Contact wells on a line

(a) A particle on the line has H = −d²/dx² − Σgᵢδ(x − xᵢ) (ħ²/2m = 1), with g = (−1/2, 1) at the points 0, 2. Enclose the lowest energy E₀.
(b) As in (a), with g = (−1, 1).

Bounds are rounded outwards (lower ones down, upper ones up). Gaps and percentages come from the rounded numbers as printed.

(a) At fixed values v on the wells, the least ∫(ψ′² + κ²ψ²) is κv·Mv. A stretch of length L adds coth κL to M's diagonal at both ends and −1/sinh κL between them, and a half-line adds 1. So E₀ ≥ −κ² exactly when κM − diag g ≥ 0, and as no off-diagonal entry is positive it is enough that κ(Mv)ᵢ ≥ gᵢvᵢ for one positive v. Rational e^κ makes M rational.

κ = ln 2 gives (coth, 1/sinh) = (17/15, 8/15) for L = 2. With v = (1, 1),
  (8/5) ln 2 ≥ −1/2, as (Mv)₁ = 32/15 − 8/15 = 8/5
  (8/5) ln 2 ≥ 1, as (Mv)₂ = −8/15 + 32/15 = 8/5
so E₀ ≥ −ln²2 > −0.4805.

κ = ln(5/3) gives (coth, 1/sinh) = (353/272, 225/272) for L = 2. With v = (1, 3),
  −(25/136) ln(5/3) ≥ −1/2, as (Mv)₁ = 625/272 − 675/272 = −25/136
  (825/136) ln(5/3) ≥ 3, as (Mv)₂ = −225/272 + 1875/272 = 825/136
so E₀ ≥ −ln²(5/3) > −0.2610.

κ = ln(8/5) gives (coth, 1/sinh) = (4721/3471, 3200/3471) for L = 2. Then v = (1, 3) has Mv = (−1408/3471, 21376/3471), and κv·Mv = (−1408/3471 + 21376/1157) ln(8/5) < −1/2 + 9 = Σgv². So E₀ ≤ −ln²(8/5) < −0.2209.

So −0.2610 ≤ E₀ ≤ −0.2209, a gap of 18% of |E₀|. Numerically (uncertified) E₀ ≈ −0.22476. On the same scale the lower bounds −0.4805 and −0.2610 miss it by 114% and 16%, and the upper by 1.7%.

(b) κ = ln 2 gives (coth, 1/sinh) = (17/15, 8/15) for L = 2. With v = (1, 1),
  (8/5) ln 2 ≥ −1, as (Mv)₁ = 32/15 − 8/15 = 8/5
  (8/5) ln 2 ≥ 1, as (Mv)₂ = −8/15 + 32/15 = 8/5
so E₀ ≥ −ln²2 > −0.481.

κ = ln(8/5) gives (coth, 1/sinh) = (4721/3471, 3200/3471) for L = 2. With v = (1, 4),
  −(1536/1157) ln(8/5) ≥ −1, as (Mv)₁ = 8192/3471 − 12800/3471 = −1536/1157
  (9856/1157) ln(8/5) ≥ 4, as (Mv)₂ = −3200/3471 + 32768/3471 = 9856/1157
so E₀ ≥ −ln²(8/5) > −0.221.

κ = ln(3/2) gives (coth, 1/sinh) = (97/65, 72/65) for L = 2. Then v = (1, 3) has Mv = (−54/65, 414/65), and κv·Mv = (−54/65 + 1242/65) ln(3/2) < −1 + 9 = Σgv². So E₀ ≤ −ln²(3/2) < −0.164.

So −0.221 ≤ E₀ ≤ −0.164, a gap of 27% of |E₀|. Numerically (uncertified) E₀ ≈ −0.2100. On the same scale the lower bounds −0.481 and −0.221 miss it by 129% and 5.2%, and the upper by 22%.